A one-dimensional cluster ABCD with contact forces

The real line holds one particle A of mass 1, one particle B of mass 2, one particle C of mass 3 and one particle D of mass 1. H = Σpᵢ²/2mᵢ + Σgᵢⱼδ(xᵢ − xⱼ) over six pairs (ħ = 1), where g(AB) = 1, g(AC) = −4, g(AD) = −1, g(BC) = −3, g(BD) = −2 and g(CD) = −4. Is ABCD stable, and where is the bottom E of its spectrum?

Decimal bounds, including those on the margin of stability, are rounded outwards (lower ones down, upper ones up). Percentages come from the printed bounds.

A pair of reduced mass μ has the cusp exp(−κ|x|), with κ = −μg: κ(AB) = −1 × 2/3 = −2/3, κ(AC) = 4 × 3/4 = 3, κ(AD) = 1 × 1/2 = 1/2, κ(BC) = 3 × 6/5 = 18/5, κ(BD) = 2 × 2/3 = 4/3 and κ(CD) = 4 × 3/4 = 3. So AC is bound at −½ × 3 × 4 = −6, AD is bound at −½ × 1/2 × 1 = −1/4, BC is bound at −½ × 18/5 × 3 = −27/5, BD is bound at −½ × 4/3 × 2 = −4/3 and CD is bound at −½ × 3 × 4 = −6.

Hall–Post: the internal kinetic energy is the sum of the pairs' relative ones with weights (mᵢ + mⱼ)/7, and each weight divides that pair's energy. Dropping the AB repulsion leaves E ≥ −6/(4/7) − (1/4)/(2/7) − (27/5)/(5/7) − (4/3)/(3/7) − 6/(4/7) = −58583/1800 ≥ −32.5462.

Barta: E is at least the least Hψ/ψ of any positive ψ. The product ψ of the six cusps cancels every δ, and decays in each gap at the rate a = Σκ of the pairs spanning it. With vᵢ = −∂ᵢ ln ψ/mᵢ, the twelve orderings up to reflection have
ordering | a | v | Hψ/ψ = −Σ½mv² | probability, rounded to sum to 1
ABCD | 17/6, 253/30, 29/6 | −17/6, −14/5, 6/5, 29/6 | −925/36 | 0.1063
ABDC | 17/6, 253/30, 48/5 | −17/6, −14/5, −7/6, 16/5 | −5021/180 | 0.0535
ACBD | 17/6, 193/30, 29/6 | −17/6, −6/5, 4/5, 29/6 | −3329/180 | 0.1394
ACDB | 17/6, 193/30, 64/15 | −17/6, −6/5, 13/6, 32/15 | −2353/180 | 0.1579
ADBC | 17/6, 20/3, 48/5 | −17/6, −23/6, −22/15, 16/5 | −5197/180 | 0.0677
ADCB | 17/6, 20/3, 64/15 | −17/6, −23/6, 4/5, 32/15 | −3037/180 | 0.1524
BACD | 64/15, 253/30, 29/6 | −32/15, −25/6, 6/5, 29/6 | −4873/180 | 0.0706
BADC | 64/15, 253/30, 48/5 | −32/15, −25/6, −7/6, 16/5 | −5269/180 | 0.0355
BCAD | 64/15, 20/3, 29/6 | −32/15, −4/5, 11/6, 29/6 | −3397/180 | 0.0893
BDAC | 64/15, 193/30, 48/5 | −32/15, −13/6, −19/6, 16/5 | −4909/180 | 0.0466
CABD | 48/5, 193/30, 29/6 | −16/5, 19/6, 4/5, 29/6 | −1177/36 | 0.0411
CBAD | 48/5, 20/3, 29/6 | −16/5, 22/15, 11/6, 29/6 | −5557/180 | 0.0397
The least value, in CABD, proves E ≥ −1177/36 ≥ −32.6945. The probabilities go as 1/Πa, and averaging with their unrounded values gives E ≤ −21.8693.

The v need not be a gradient. Squaring ∂ᵢ + mᵢvᵢ proves E ≥ −max Σ½mv² whenever the separation speeds of two neighbours, before and after their exchange, add up to at least −2g: −2 for AB, 8 for AC, 2 for AD, 6 for BC, 4 for BD and 8 for CD. The optimum rounds to this, with v reversed and negated in mirror images.
ordering | v | Σ½mv²
ABCD | −2.53, −2.54, 0.93, 4.85 | 22.71065
ABDC | −2.42, −2.54, −1.19, 2.89 | 22.616
ACBD | −3.81, −1.21, 1.32, 4.78 | 22.6208
ACDB | −4.26, −1.29, 2.35, 2.89 | 22.6833
ADBC | −2.9, −3.56, −0.91, 2.75 | 22.71365
ADCB | −3.62, −3.81, 0.55, 2.89 | 22.6161
BACD | −1.8, −3.79, 0.91, 4.69 | 22.66225
BADC | −1.75, −3.63, −1.39, 2.83 | 22.63035
BCAD | −2.66, −0.7, 2.6, 4.79 | 22.66265
BDAC | −2.41, −1.86, −2.1, 2.93 | 22.62025
CABD | −2.64, 2.76, 0.58, 4.03 | 22.72005
CBAD | −2.74, 1.3, 1.48, 4.14 | 22.6164
In ACBD, for instance, AC has 2.6 + 5.4 = 8 with CABD, CB has 2.53 + 3.47 = 6 with ABCD and BD has 3.46 + 0.54 = 4 with ACDB. Hence E ≥ −22.72005.

For an upper bound, let the rate in a gap depend freely on the two groups that it separates: a = 3.3 for A–BCD, 4.9 for B–ACD, 9.1 for C–ABD, 4.7 for D–ABC, 8.2 for AB–CD, 7 for AC–BD and 6.9 for AD–BC.
ordering | probability | v | Σ½mv² | contacts Σga
ABCD | 0.1156 | −3.3, −2.45, 7/6, 4.7 | 24.53 | 3.3 − 24.6 − 18.8 = −40.1
ABDC | 0.0597 | −3.3, −2.45, −0.9, 91/30 | 25.65 | 3.3 − 16.4 − 36.4 = −49.5
ACBD | 0.1354 | −3.3, −37/30, 1.15, 4.7 | 20.09 | −13.2 − 21 − 9.4 = −43.6
ACDB | 0.1299 | −3.3, −37/30, 2.1, 2.45 | 15.93 | −13.2 − 28 − 9.8 = −51
ADBC | 0.0710 | −3.3, −3.6, −1.1, 91/30 | 26.94 | −3.3 − 13.8 − 27.3 = −44.4
ADCB | 0.1318 | −3.3, −3.6, 2/3, 2.45 | 18.59 | −3.3 − 27.6 − 14.7 = −45.6
BACD | 0.0779 | −2.45, −3.3, 7/6, 4.7 | 24.53 | 4.9 − 32.8 − 18.8 = −46.7
BADC | 0.0402 | −2.45, −3.3, −0.9, 91/30 | 25.65 | 4.9 − 8.2 − 36.4 = −39.7
BCAD | 0.0925 | −2.45, −2/3, 2.2, 4.7 | 20.13 | −14.7 − 27.6 − 4.7 = −47
BDAC | 0.0471 | −2.45, −2.1, −2.1, 91/30 | 24.21 | −9.8 − 7 − 36.4 = −53.2
CABD | 0.0491 | −91/30, 2.1, 1.15, 4.7 | 28.37 | −36.4 + 7 − 9.4 = −38.8
CBAD | 0.0498 | −91/30, 1.1, 2.2, 4.7 | 28.48 | −27.3 + 6.9 − 4.7 = −25.1
The unrounded entries give E ≤ −22.2449, and sums of 3, 8 and 24 such functions give −22.3222, −22.3744 and −22.3993 (1.1 s).

Against E ≤ −22.3993, relative gaps are 45% for Hall–Post, 46% for Barta and 1.2% for the unrounded v, whose bound is −22.6582 (30 ms). Dropping the AB repulsion lowers that to −24.461. Uncertified, the optimum's multipliers (and the trial state) give probability 0.126 (0.132) to ACBD, 0.114 (0.124) to ADCB and 0.104 (0.120) to ACDB, the trial state's three likeliest orderings, while ⟨δ⟩ is 1.58 (1.75) for AB, 3.12 (3.06) for AC, 1.96 (1.98) for AD, 4.10 (4.08) for BC, 2.72 (2.72) for BD and 3.69 (3.66) for CD.

The same bound on the fragments gives thresholds of at least −16.0933 for A + BCD, at least −13.9066 for B + ACD, at least −10.2805 for D + ABC, −22/3 for AC + BD, −6 for AB + CD, −113/20 for AD + BC and at least −1.4697 for C + ABD. So ABCD is stable, by at least 6.3060, or about 28% of |E|.